The low levels of HeH₅⁶⁺ as an uneven chain

Nuclei 1–6, of charges 1, 1, 1, 1, 2, 1, are fixed on the z axis at 0, 0.75, 1.25, 2, 2.75 and 3.5. An electron in ℝ³, at distances r₁, …, r₆ from them, has H = −½Δ − 1/r₁ − 1/r₂ − 1/r₃ − 1/r₄ − 2/r₅ − 1/r₆ in atomic units. Which levels lie below −2.205, and in what order?

Bounds are rounded outwards (lower ones down, upper ones up). Gaps come from the printed bounds.

The point group is C∞v, and no two sites are equivalent. Sectors with axial angular momentum 0, 1, 2 are σ, π, δ; π is 2-fold. The second level of σ is called 2σ. One s orbital on each of the 6 sites spans 6×σ, and the 18 p orbitals span 6×σ and 6×π.

The table gives the distances Rᵢⱼ and, from their unrounded values, the potential of the other charges Zⱼ and ⟨H⟩ (rounded up) in each nucleus's own 1s orbital.
site | to 1 | to 2 | to 3 | to 4 | to 5 | to 6 | Σ Zⱼ/Rᵢⱼ | 1s energy
1 | 0 | 0.75 | 1.25 | 2 | 2.75 | 3.5 | 3.65 | −3.43
2 | 0.75 | 0 | 0.5 | 1.25 | 2 | 2.75 | 5.50 | −4.16
3 | 1.25 | 0.5 | 0 | 0.75 | 1.5 | 2.25 | 5.91 | −4.45
4 | 2 | 1.25 | 0.75 | 0 | 0.75 | 1.5 | 5.97 | −4.64
5 | 2.75 | 2 | 1.5 | 0.75 | 0 | 0.75 | 4.20 | −5.85
6 | 3.5 | 2.75 | 2.25 | 1.5 | 0.75 | 0 | 4.43 | −3.78

By Birman–Schwinger, the levels below −(2.1)²/2 are as many as the eigenvalues above 2.1 of Σ ZᵢPᵢₙ/n, where Zᵢ is site i's charge and Pᵢₙ projects on its shell n of Sturmians (hydrogen orbitals with exponent 2.1) in the inner product of −½Δ + 2.205. Past shell N, replacing 1/n by 0 can only lower that count, and by 1/(N+1) only raise it. The larger count is finite once 7/(N+1) < 2.1, from N = 3 on. Interval arithmetic gives these numbers of levels in each sector, and of states in all:
N | σ | π | others | states | time
2 | ≥2 | ≥0 | ≥0 | ≥2 | 8 ms
3 | 3–7 | 1–3 | 0 | 5–13 | 20 ms
4 | 4–6 | 1–2 | 0 | 6–10 | 30 ms
6 | 5 | 2 | 0 | 9 | 40 ms
Once angular momentum 3 has no level, the centrifugal term empties all higher ones. So exactly 9 states, not counting spin, lie below −2.205.

Moving the exponent from 2.1 until a count changes encloses each level E.
level | N=4 (0.2 s) | N=8 (0.3 s) | N=18 (4.1 s) | functions | last gap/(−E)
1σ | [−6.42, −5.66] | [−6.209, −6.120] | [−6.1838, −6.1756] | 1026 | 0.1%
2σ | [−5.28, −4.44] | [−5.091, −5.011] | [−5.0702, −5.0643] | 1026 | 0.1%
3σ | [−3.96, −2.82] | [−3.696, −3.600] | [−3.6731, −3.6679] | 1026 | 0.1%
4σ | [−3.15, −2.25] | [−2.78, −2.64] | [−2.738, −2.727] | 1026 | 0.4%
5σ | [−2.78, −1.83] | [−2.564, −2.495] | [−2.5452, −2.5412] | 1026 | 0.2%
1π | [−3.32, −2.98] | [−3.250, −3.232] | [−3.24624, −3.24578] | 918 | 0.01%
2π | [−2.61, −1.94] | [−2.473, −2.439] | [−2.46576, −2.46491] | 918 | 0.03%
Of 10 pairs of levels in different sectors, these columns order 6, 10 and 10. N = 18 proves 1σ < 2σ < 3σ < 1π < 4σ < 5σ < 2π.

The first excitation, to 2σ, costs between 1.10 and 1.12.

With all lengths times 2, N = 18 gives 1σ in [−4.141, −4.104], 2σ in [−3.3485, −3.3413], 3σ in [−2.8511, −2.8414], 1π in [−2.2313, −2.2297], 4σ in [−2.346, −2.330], 5σ in [−2.111, −2.083] and 2π in [−1.9136, −1.9116]. So on the way 1π crosses 4σ.